# Aronszajn's intermediate Hamiltonians, which keep a few squares of a positive perturbation: one C–H σ bond and one C–S σ bond of the molecule CONC(N)S with its C4–H11 bond stretched to 1.70 Å

The molecule C₂H₈N₂OS (SMILES CONC(N)S, with its heavy atoms numbered from the left), with its C4–H11 bond stretched from 1.09 to 1.70 Å. Bond lengths in Å: C4–S 1.89. We keep 4 electrons in 4 localized RHF/6-31G orbitals, and freeze the other 54. Filled in the mean field: 1 = σ(C4–S), 2 = σ(C4–H11). Empty: 3 = σ*(C4–S), 4 = σ*(C4–H11). The exchange integrals (pq|pq) listed below are rounded up, to keep the repulsion positive.

H = Σ h_pq E_pq + ½ Σ (pq|rs) (E_pq E_rs − δ_qr E_ps), where E_pq = a†_p↑ a_q↑ + a†_p↓ a_q↓. It is defined by these rounded integrals, in units of 5 millihartree, with h_pq = h_qp and (pq|rs) = (qp|rs) = (rs|pq). Any others are zero.
h11 = −384, h22 = −337, h33 = −251, h44 = −267, h12 = −24, h13 = −42, h14 = −7, h23 = −7, h24 = −38, h34 = −6
(11|11) = 115, (11|22) = 67, (11|33) = 101, (11|44) = 69, (22|22) = 106, (22|33) = 67, (22|44) = 103, (33|33) = 98, (33|44) = 70, (44|44) = 108
(12|12) = 4, (13|13) = 27, (14|14) = 4, (23|23) = 4, (24|24) = 33, (34|34) = 4
(11|12) = 4, (11|13) = 9, (11|14) = −1, (11|23) = 5, (11|24) = 19, (11|34) = 1, (22|12) = 5, (22|13) = 18, (22|14) = 6, (22|24) = 2, (22|34) = 1, (33|12) = 3, (33|13) = 12, (33|14) = −1, (33|23) = 3, (33|24) = 21, (33|34) = −1, (44|12) = 3, (44|13) = 20, (44|14) = 5, (44|23) = −1, (44|24) = 1
(12|13) = 3, (12|14) = 3, (12|23) = 2, (12|24) = 3, (12|34) = 2, (13|14) = 1, (13|24) = 10, (13|34) = −2, (14|23) = 2, (14|24) = −1, (14|34) = 3, (23|24) = 1, (23|34) = 3, (24|34) = −2

Proved bounds are rounded outwards, and the gaps between them come from the printed numbers. Means, estimates and other approximate numbers below are rounded one at a time, so a list of them can miss its exact total in the last digit, and one that shows as zero may just be small.

Let E be the lowest energy of 4 electrons in a singlet. The plan is to write H = B + V, where B's spectrum is known and V is positive, and then to keep just enough of V. We use the whole space to decide what to keep. But the proof needs V's action on only a few states, so it also works when there are infinitely many, provided that B has only finitely many levels, and no continuum, below E. Write n1 = E_11, T12 = E_12 + E_21 and so on.

## A trial state

H is small enough to diagonalize numerically, so we use the ground state and its energy to choose a short trial state, allowing up to nine configurations and 30 determinants in all. For an upper bound, mix these configurations, where |↑↓02⟩ means a†_1↑ a†_2↓ a†_4↑ a†_4↓ acting on the vacuum, and so on:
φ1 = |2200⟩
φ2 = |2002⟩
φ3 = |0220⟩
φ4 = |↑↑↓↓⟩ + |↑↓↑↓⟩ − 2|↑↓↓↑⟩ − 2|↓↑↑↓⟩ + |↓↑↓↑⟩ + |↓↓↑↑⟩
φ5 = |0022⟩
φ6 = |↑↓02⟩ − |↓↑02⟩
φ7 = |↑20↓⟩ − |↓20↑⟩
φ8 = |2020⟩
φ9 = |0202⟩
The determinant |2200⟩ has the energy −2·384 − 2·337 + 115 + 106 + 4·67 − 2·4 = −961. By the Slater–Condon rules, the lower triangle of ⟨φi|H + 961|φj⟩ is
φ1: 0
φ2: 33, 150
φ3: 27, 0, 249
φ4: −60, −48, −48, 2700
φ5: 0, 27, 33, −60, 403
φ6: 2, −26, 0, −30, 0, 384
φ7: 2, −6, −4, 30, 0, 44, 236
φ8: 4, 4, 4, 12, 4, 0, 0, 254
φ9: 4, 4, 4, 12, 4, −24, 14, 0, 313
Take ψ = 200 φ1 − 41 φ2 − 21 φ3 + 3 φ4 + 5 φ5 − 3 φ6 − 3 φ7 − 2 φ8 − 2 φ9. Then ⟨ψ|H + 961|ψ⟩ = −455130 and ⟨ψ|ψ⟩ = 42299, so E ≤ −961 − 455130/42299 ≤ −971.75.

## Choosing the solvable part

Taking V to be the whole repulsion would leave a lowest energy of about −1500, which is far too low. So put only the repulsion of the density's fluctuation into V. That is ½ Σ (pq|rs) δE_pq δE_rs, with each δE measured from its mean in φ1, and an exact Cholesky factorization shows that it is a sum of squares. What it leaves of H is
−710 − 95 n1 − 64.5 n2 + 18.5 n3 + 2.5 n4 − 10 T12 − T13 + 0.5 T14 + T23 − 0.5 T24 − 2.5 T34
Squaring a_p ± a_q and its adjoint bounds each ±T_pq by n_p + n_q, by 4 − n_p − n_q, and so by 2. Use the first if φ1 has fewer than two electrons in p and q, the second if it has more, and otherwise 2. Putting those squares into V too leaves
B = −756 − 85 n1 − 54.5 n2 + 16 n3

From here on, measure energies from −961, so that the upper bound from ψ is −10.75. With the occupations written in a row, the lowest of B's 20 singlet levels are
−74 for 2200, −19.5 for 2101, −3.5 for 2110, 11 for 1201, 27 for 1210
Each square that we keep will have rank one, so adding it to B can lift only one level past a given energy. So a tight bound needs a square for each level of B below E. If no level lies between E and the energy of ψ, that is two squares.

## Keeping one square

Since V = H − B is positive, the Cauchy–Schwarz inequality gives V ≥ V|ψ⟩⟨ψ|V/⟨ψ|V|ψ⟩. More generally, for several states u,
V ≥ Σ V|u_j⟩ (S⁻¹)_jk ⟨u_k|V, with S_jk = ⟨u_j|V|u_k⟩,
because the difference is (1 − R)† V (1 − R), for R = Σ |u_j⟩ (S⁻¹)_jk ⟨u_k|V. Call B plus the right-hand side H′. It acts on each u just as H does, so it is best to start with a good trial state.
For the normalized ψ, V has a mean of about 56.1, and Vψ has a length of about 64.6, with 91% of its weight on 2200, 4.7% on 0220 and 2.2% on 2002, leaving out any smaller parts.

The lowest levels of H′ are now about −19.66, −10.97 and −3.26. In its lowest state, the part of V that has been left out has a mean of about 120.99.

## The second square

Let w be the lowest state of H′, normalized, and V′ the part of V that is left out. Adding a state χ to the u raises the energy of w by ⟨χ|V′|w⟩²/⟨χ|V′|χ⟩, but the lowest level can't rise past the present second one. For each new square, we evaluate that formula for every configuration of up to six determinants that the u don't already span. The leading candidates are those in the top three, either by that formula or by their weight in w. Here are the leading candidates out of 20 configurations, with computed values.

|2200⟩: weight 0.020 in w, raises its energy by 0.01, new lowest level −19.66
|2↑0↓⟩ − |2↓0↑⟩: weight 0.979 in w, raises its energy by 120.96, new lowest level −11.16
|2002⟩: weight 0.000 in w, raises its energy by 0.03, new lowest level −19.65
|↑2↓0⟩ − |↓2↑0⟩: weight 0.000 in w, raises its energy by 2.58, new lowest level −18.98
|0↑2↓⟩ − |0↓2↑⟩: weight 0.000 in w, raises its energy by 4.16, new lowest level −17.53

Take χ1 = |2↑0↓⟩ − |2↓0↑⟩. For the normalized χ1, V has a mean of about 123.5, and Vχ1 has a length of about 129.7, with 91% of its weight on 2101, 4.3% on 0121, 1.9% on 1210 and 1.9% on 1012, leaving out any smaller parts.

The lowest levels of H′ are now about −11.16, −3.29 and 10.72. In its lowest state, the part of V that has been left out has a mean of about 3.13.
The lowest level is now within about 12% of the upper bound, which is our rule for stopping.

## Proving the bound

Completing squares in two different orders shows that the number of levels of H′ below L is the number of levels of B below L, less the number of negative eigenvalues of the Weinstein–Aronszajn matrix
W_jk = S_jk + ⟨u_j|V (B − L)⁻¹ V|u_k⟩.
Take L = −11.16, which has two levels of B below it. With the states as written, and not normalized, the lower triangle of W is about
ψ: −8523
χ1: 5289, −3368
Gaussian elimination in exact arithmetic, on the unrounded matrix, gives pivots of about −8523 and −86, of which two are negative. So H′ has no level below L, and E ≥ −961 − 11.16 = −972.16.

## Result

So −972.16 ≤ E ≤ −971.75 is proved for this Hamiltonian. The window is 0.41 wide (about 2.0 millihartree), against the 10.75 by which the upper bound lies below the mean-field determinant. Diagonalizing in floating point gives E ≈ −971.86, which isn't part of the proof.

# The same method for one C–H σ bond and one C–S σ bond of the molecule CONC(N)S with its C4–H11 bond stretched to 2.40 Å

The molecule C₂H₈N₂OS (SMILES CONC(N)S, with its heavy atoms numbered from the left), with its C4–H11 bond stretched from 1.09 to 2.40 Å. Bond lengths in Å: C4–S 1.89. We keep 4 electrons in 4 localized RHF/6-31G orbitals, and freeze the other 54. Filled in the mean field: 1 = σ(C4–S), 2 = σ(C4–H11). Empty: 3 = σ*(C4–S), 4 = σ*(C4–H11). The exchange integrals (pq|pq) listed below are rounded up, to keep the repulsion positive.

H = Σ h_pq E_pq + ½ Σ (pq|rs) (E_pq E_rs − δ_qr E_ps), where E_pq = a†_p↑ a_q↑ + a†_p↓ a_q↓. It is defined by these rounded integrals, in millihartree, with h_pq = h_qp and (pq|rs) = (qp|rs) = (rs|pq). Any others are zero.
h11 = −1869, h22 = −1369, h33 = −1186, h44 = −1260, h12 = −79, h13 = −182, h14 = −24, h23 = −31, h24 = −203, h34 = −27
(11|11) = 579, (11|22) = 296, (11|33) = 507, (11|44) = 332, (22|22) = 428, (22|33) = 289, (22|44) = 426, (33|33) = 487, (33|44) = 331, (44|44) = 454
(12|12) = 17, (13|13) = 133, (14|14) = 19, (23|23) = 14, (24|24) = 167, (34|34) = 21
(11|12) = 10, (11|13) = 53, (11|14) = −10, (11|23) = 29, (11|24) = 112, (11|34) = −4, (22|12) = 24, (22|13) = 69, (22|14) = 26, (22|23) = −8, (22|24) = −6, (22|34) = 6, (33|12) = 8, (33|13) = 59, (33|14) = −9, (33|23) = 21, (33|24) = 114, (33|34) = −12, (44|12) = 21, (44|13) = 88, (44|14) = 21, (44|23) = −8, (44|24) = 21, (44|34) = −3
(12|13) = 20, (12|14) = 15, (12|23) = 8, (12|24) = 18, (12|34) = 10, (13|14) = 8, (13|23) = −5, (13|24) = 52, (13|34) = −13, (14|23) = 8, (14|24) = 2, (14|34) = 14, (23|24) = 12, (23|34) = 12, (24|34) = −16

Let E be the lowest energy of 4 electrons in a singlet.

## A trial state

H is small enough to diagonalize numerically, so we use the ground state and its energy to choose a short trial state, allowing up to nine configurations and 30 determinants in all. For an upper bound, mix these configurations, where |20↑↓⟩ means a†_1↑ a†_1↓ a†_3↑ a†_4↓ acting on the vacuum, and so on:
φ1 = |2200⟩
φ2 = |2002⟩
φ3 = |0220⟩
φ4 = |↑↑↓↓⟩ + |↑↓↑↓⟩ − 2|↑↓↓↑⟩ − 2|↓↑↑↓⟩ + |↓↑↓↑⟩ + |↓↓↑↑⟩
φ5 = |0022⟩
φ6 = |20↑↓⟩ − |20↓↑⟩
φ7 = |2↑0↓⟩ − |2↓0↑⟩
φ8 = |↑20↓⟩ − |↓20↑⟩
φ9 = |↑0↓2⟩ − |↓0↑2⟩
The determinant |2200⟩ has the energy −2·1869 − 2·1369 + 579 + 428 + 4·296 − 2·17 = −4319. By the Slater–Condon rules, the lower triangle of ⟨φi|H + 4319|φj⟩ is
φ1: 0
φ2: 167, 384
φ3: 133, 0, 1252
φ4: −312, −252, −252, 11424
φ5: 0, 133, 167, −312, 1650
φ6: 24, −92, 0, −210, −16, 1184
φ7: 0, 54, 0, −120, 0, −34, 688
φ8: 0, −36, −26, 216, 0, −16, 56, 982
φ9: 0, 66, 0, −192, 78, −8, 192, −24, 2248
Take ψ = 200 φ1 − 75 φ2 − 20 φ3 + 3 φ4 + 8 φ5 − 8 φ6 + 5 φ7 − 4 φ8 + 2 φ9. Then ⟨ψ|H + 4319|ψ⟩ = −3811668 and ⟨ψ|ψ⟩ = 46415, so E ≤ −4319 − 3811668/46415 ≤ −4401.1.

## Choosing the solvable part

Taking V to be the whole repulsion would leave a lowest energy of about −6883, which is far too low. So put only the repulsion of the density's fluctuation into V. That is ½ Σ (pq|rs) δE_pq δE_rs, with each δE measured from its mean in φ1, and an exact Cholesky factorization shows that it is a sum of squares. What it leaves of H is
−3198 − 493 n1 − 234 n2 + 78.5 n3 − 74.5 n4 − 26.5 T12 − 5 T13 + 2.5 T23 − 12 T24 − 25.5 T34
Squaring a_p ± a_q and its adjoint bounds each ±T_pq by n_p + n_q, by 4 − n_p − n_q, and so by 2. Use the first if φ1 has fewer than two electrons in p and q, the second if it has more, and otherwise 2. Putting those squares into V too leaves
B = −3343 − 466.5 n1 − 207.5 n2 + 53 n3 − 100 n4

From here on, measure energies from −4319, so that the upper bound from ψ is −82.1. With the occupations written in a row, the lowest of B's 20 singlet levels are
−372 for 2200, −264.5 for 2101, −157 for 2002, −111.5 for 2110, −5.5 for 1201, −4 for 2011, 102 for 1102
Each square that we keep will have rank one, so adding it to B can lift only one level past a given energy. So a tight bound needs a square for each level of B below E. If no level lies between E and the energy of ψ, that is four squares.

## Keeping one square

For the normalized ψ, V has a mean of about 250, and Vψ has a length of about 285, with 89% of its weight on 2200, 6.4% on 0220 and 1.6% on 0022, leaving out any smaller parts.

The lowest levels of H′ are now about −264.6, −164.5 and −111.8. In its lowest state, the part of V that has been left out has a mean of about 607.8.

## The second square

Here are the leading candidates out of 20 configurations, with computed values.

|2200⟩: weight 0.002 in w, raises its energy by 1.6, new lowest level −264.4
|2↑0↓⟩ − |2↓0↑⟩: weight 0.998 in w, raises its energy by 607.6, new lowest level −165.1
|2002⟩: weight 0.000 in w, raises its energy by 1.5, new lowest level −264.4
|↑2↓0⟩ − |↓2↑0⟩: weight 0.000 in w, raises its energy by 15.2, new lowest level −258.7
|0↑2↓⟩ − |0↓2↑⟩: weight 0.000 in w, raises its energy by 21.4, new lowest level −253.2

Take χ1 = |2↑0↓⟩ − |2↓0↑⟩. For the normalized χ1, V has a mean of about 609, and Vχ1 has a length of about 642, with 90% of its weight on 2101, 4.3% on 0121, 2.2% on 1012 and 2.1% on 1210, leaving out any smaller parts.

The lowest levels of H′ are now about −165.1, −112.1 and −83.9. In its lowest state, the part of V that has been left out has a mean of about 606.7.

## The third square

|2200⟩: weight 0.124 in w, raises its energy by 538.4, new lowest level −112.1
|2002⟩: weight 0.869 in w, raises its energy by 606.1, new lowest level −112.1
|0220⟩: weight 0.001 in w, raises its energy by 0.4, new lowest level −164.9
|0022⟩: weight 0.000 in w, raises its energy by 24.3, new lowest level −151.9

Take χ2 = |2002⟩. For the normalized χ2, V has a mean of about 541, and Vχ2 has a length of about 600, with 81% of its weight on 2002, 7.7% on 2200, 4.9% on 0022 and 2.5% on 1111, leaving out any smaller parts.

The lowest levels of H′ are now about −112.1, −83.9 and −7.5. In its lowest state, the part of V that has been left out has a mean of about 466.5.

## The fourth square

|2200⟩: weight 0.008 in w, raises its energy by 0.6, new lowest level −111.9
|2↑↓0⟩ − |2↓↑0⟩: weight 0.984 in w, raises its energy by 466.5, new lowest level −84.3
|20↑↓⟩ − |20↓↑⟩: weight 0.000 in w, raises its energy by 28.0, new lowest level −108.0
|↑↓↑↓⟩ − |↑↓↓↑⟩ − |↓↑↑↓⟩ + |↓↑↓↑⟩: weight 0.000 in w, raises its energy by 4.6, new lowest level −110.4
|0220⟩: weight 0.000 in w, raises its energy by 1.5, new lowest level −111.3

Take χ3 = |2↑↓0⟩ − |2↓↑0⟩. For the normalized χ3, V has a mean of about 476, and Vχ3 has a length of about 502, with 90% of its weight on 2110 and 6.9% on 2011, leaving out any smaller parts.

The lowest levels of H′ are now about −84.3, −15.0 and −7.1. In its lowest state, the part of V that has been left out has a mean of about 4.4.
The lowest level is now within about 12% of the upper bound, which is our rule for stopping.

## Proving the bound

Take L = −84.3, which has four levels of B below it. With the states as written, and not normalized, the lower triangle of W is about
ψ: −18726
χ1: 1634, −2777
χ2: 1253, −536, −3484
χ3: −15997, 982, 624, −15216
Gaussian elimination in exact arithmetic, on the unrounded matrix, gives pivots of about −18726, −2634, −3331 and −1442, of which four are negative. So H′ has no level below L, and E ≥ −4319 − 84.3 = −4403.3.

## Result

So −4403.3 ≤ E ≤ −4401.1 is proved for this Hamiltonian. The window is 2.2 millihartree wide, against the 82.1 by which the upper bound lies below the mean-field determinant. Diagonalizing in floating point gives E ≈ −4402.0, which isn't part of the proof.

# The same method for two B–O π bonds of the molecule C=C=CB=O

The molecule C₃H₃BO (SMILES C=C=CB=O, with its heavy atoms numbered from the left). Its heavy atoms lie in the xy plane. Bond lengths in Å: B–O 1.19. We keep 4 electrons in 4 localized RHF/6-31G orbitals, and freeze the other 30. Filled in the mean field: 1 = π(B–O), 2 = πz(B–O). Empty: 3 = π*(B–O), 4 = πz*(B–O). The exchange integrals (pq|pq) listed below are rounded up, to keep the repulsion positive.

H = Σ h_pq E_pq + ½ Σ (pq|rs) (E_pq E_rs − δ_qr E_ps), where E_pq = a†_p↑ a_q↑ + a†_p↓ a_q↓. It is defined by these rounded integrals, in units of 10 millihartree, with h_pq = h_qp and (pq|rs) = (qp|rs) = (rs|pq). Any others are zero.
h11 = −226, h22 = −226, h33 = −141, h44 = −136, h13 = 37, h24 = 37
(11|11) = 63, (11|22) = 58, (11|33) = 47, (11|44) = 43, (22|22) = 63, (22|33) = 44, (22|44) = 46, (33|33) = 49, (33|44) = 44, (44|44) = 47
(12|12) = 3, (13|13) = 13, (14|14) = 2, (23|23) = 2, (24|24) = 12, (34|34) = 3
(11|13) = −14, (11|24) = −12, (22|13) = −12, (22|24) = −14, (33|13) = −1, (33|24) = −1, (44|13) = −1
(12|14) = −1, (12|23) = −1, (12|34) = 1, (13|24) = 10, (14|23) = 1

Let E be the lowest energy of 4 electrons in a singlet.

## A trial state

H is small enough to diagonalize numerically, so we use the ground state and its energy to choose a short trial state, allowing up to nine configurations and 30 determinants in all. For an upper bound, mix these configurations, where |0↑2↓⟩ means a†_2↑ a†_3↑ a†_3↓ a†_4↓ acting on the vacuum, and so on:
φ1 = |2200⟩
φ2 = |↑↑↓↓⟩ − |↑↓↓↑⟩ − |↓↑↑↓⟩ + |↓↓↑↑⟩
φ3 = |0220⟩
φ4 = |2002⟩
φ5 = |0↑2↓⟩ − |0↓2↑⟩
φ6 = |↑0↓2⟩ − |↓0↑2⟩
φ7 = |↑2↓0⟩ − |↓2↑0⟩
φ8 = |2↑0↓⟩ − |2↓0↑⟩
φ9 = |2020⟩
The determinant |2200⟩ has the energy −2·226 − 2·226 + 63 + 63 + 4·58 − 2·3 = −552. By the Slater–Condon rules, the lower triangle of ⟨φi|H + 552|φj⟩ is
φ1: 0
φ2: −38, 500
φ3: 13, −38, 102
φ4: 12, −38, 0, 106
φ5: 0, −94, 42, 0, 372
φ6: 0, −98, 0, 42, 38, 378
φ7: 0, −42, 26, 0, 38, 24, 110
φ8: 0, −42, 0, 28, 26, 38, 38, 112
φ9: 2, 4, 3, 3, −2, 0, 2, 0, 92
Take ψ = 100 φ1 + 7 φ2 − 11 φ3 − 10 φ4 + 2 φ5 + 2 φ6 + 3 φ7 + 3 φ8 − 2 φ9. Then ⟨ψ|H + 552|ψ⟩ = −55816 and ⟨ψ|ψ⟩ = 10473, so E ≤ −552 − 55816/10473 ≤ −557.32.

## Choosing the solvable part

Taking V to be the whole repulsion would leave a lowest energy of about −958, which is far too low. So put only the repulsion of the density's fluctuation into V. That is ½ Σ (pq|rs) δE_pq δE_rs, with each δE measured from its mean in φ1, and an exact Cholesky factorization shows that it is a sum of squares. What it leaves of H is
−484 − 24.5 n1 − 24 n2 + 7.5 n3 + 10 n4 − 7 T13 − 7.5 T24
Squaring a_p ± a_q and its adjoint bounds each ±T_pq by n_p + n_q, by 4 − n_p − n_q, and so by 2. Use the first if φ1 has fewer than two electrons in p and q, the second if it has more, and otherwise 2. Putting those squares into V too leaves
B = −513 − 24.5 n1 − 24 n2 + 7.5 n3 + 10 n4

From here on, measure energies from −552, so that the upper bound from ψ is −5.32. With the occupations written in a row, the lowest of B's 20 singlet levels are
−58 for 2200, −26.5 for 2110, −26 for 1210, −24 for 2101, −23.5 for 1201, 5 for 2020, 5.5 for 1120, 6 for 0220
Each square that we keep will have rank one, so adding it to B can lift only one level past a given energy. So a tight bound needs a square for each level of B below E. If no level lies between E and the energy of ψ, that is five squares.

## Keeping one square

For the normalized ψ, V has a mean of about 49.8, and Vψ has a length of about 51.7, with 99% of its weight on 2200, leaving out any smaller parts.

The lowest levels of H′ are now about −26.50, −26.03 and −24.04. In its lowest state, the part of V that has been left out has a mean of about 62.50.

## The second square

Here are the leading candidates out of 20 configurations, with computed values.

|2200⟩: weight 0.000 in w, raises its energy by 0.00, new lowest level −26.50
|2↑↓0⟩ − |2↓↑0⟩: weight 1.000 in w, raises its energy by 62.50, new lowest level −26.03
|2↑0↓⟩ − |2↓0↑⟩: weight 0.000 in w, raises its energy by 0.00, new lowest level −26.50
|20↑↓⟩ − |20↓↑⟩: weight 0.000 in w, raises its energy by 1.87, new lowest level −26.03
|↑↓20⟩ − |↓↑20⟩: weight 0.000 in w, raises its energy by 1.61, new lowest level −26.09

Take χ1 = |2↑↓0⟩ − |2↓↑0⟩. For the normalized χ1, V has a mean of about 62.5, and Vχ1 has a length of about 65.5, with 91% of its weight on 2110, 3.9% on 2011 and 3.4% on 1120, leaving out any smaller parts.

The lowest levels of H′ are now about −26.03, −24.04 and −23.50. In its lowest state, the part of V that has been left out has a mean of about 81.52.

## The third square

|2200⟩: weight 0.002 in w, raises its energy by 0.30, new lowest level −25.96
|2↑0↓⟩ − |2↓0↑⟩: weight 0.000 in w, raises its energy by 5.12, new lowest level −25.91
|↑2↓0⟩ − |↓2↑0⟩: weight 0.997 in w, raises its energy by 81.49, new lowest level −24.13
|0220⟩: weight 0.000 in w, raises its energy by 3.33, new lowest level −25.27

Take χ2 = |↑2↓0⟩ − |↓2↑0⟩. For the normalized χ2, V has a mean of about 81.0, and Vχ2 has a length of about 89.4, with 82% of its weight on 1210, 4.5% on 2101, 4.5% on 0121 and 4.2% on 0220, leaving out any smaller parts.

The lowest levels of H′ are now about −24.13, −23.50 and −5.83. In its lowest state, the part of V that has been left out has a mean of about 71.40.

## The fourth square

|2200⟩: weight 0.002 in w, raises its energy by 0.16, new lowest level −24.10
|2↑0↓⟩ − |2↓0↑⟩: weight 0.943 in w, raises its energy by 71.40, new lowest level −23.50
|2002⟩: weight 0.000 in w, raises its energy by 3.73, new lowest level −23.50
|↑0↓2⟩ − |↓0↑2⟩: weight 0.000 in w, raises its energy by 1.72, new lowest level −23.68
|0220⟩: weight 0.000 in w, raises its energy by 0.20, new lowest level −24.08

Take χ3 = |2↑0↓⟩ − |2↓0↑⟩. For the normalized χ3, V has a mean of about 80.0, and Vχ3 has a length of about 88.9, with 81% of its weight on 2101, 5.0% on 2002, 4.6% on 1210 and 4.6% on 1012, leaving out any smaller parts.

The lowest levels of H′ are now about −23.50, −5.84 and 2.03. In its lowest state, the part of V that has been left out has a mean of about 62.47.

## The fifth square

|20↑↓⟩ − |20↓↑⟩: weight 0.000 in w, raises its energy by 0.01, new lowest level −23.50
|↑20↓⟩ − |↓20↑⟩: weight 1.000 in w, raises its energy by 62.47, new lowest level −5.84
|↑↓20⟩ − |↓↑20⟩: weight 0.000 in w, raises its energy by 0.00, new lowest level −23.50
|↑↓02⟩ − |↓↑02⟩: weight 0.000 in w, raises its energy by 1.89, new lowest level −23.00
|02↑↓⟩ − |02↓↑⟩: weight 0.000 in w, raises its energy by 1.86, new lowest level −23.03

Take χ4 = |↑20↓⟩ − |↓20↑⟩. For the normalized χ4, V has a mean of about 62.5, and Vχ4 has a length of about 65.7, with 91% of its weight on 1201, 3.9% on 0211 and 3.9% on 1102, leaving out any smaller parts.

The lowest levels of H′ are now about −5.84, 2.03 and 2.27. In its lowest state, the part of V that has been left out has a mean of about 2.59.
The lowest level is now within about 12% of the upper bound, which is our rule for stopping.

## Proving the bound

Take L = −5.84, which has five levels of B below it. With the states as written, and not normalized, the lower triangle of W is about
ψ: −166
χ1: 0, −199
χ2: −154, 0, −417
χ3: −248, 0, −230, −476
χ4: 0, −8.73, 0, 0, −270
Gaussian elimination in exact arithmetic, on the unrounded matrix, gives pivots of about −166, −199, −275, −106 and −270, of which five are negative. So H′ has no level below L, and E ≥ −552 − 5.84 = −557.84.

## Result

So −557.84 ≤ E ≤ −557.32 is proved for this Hamiltonian. The window is 0.52 wide (about 5.2 millihartree), against the 5.32 by which the upper bound lies below the mean-field determinant. Diagonalizing in floating point gives E ≈ −557.42, which isn't part of the proof.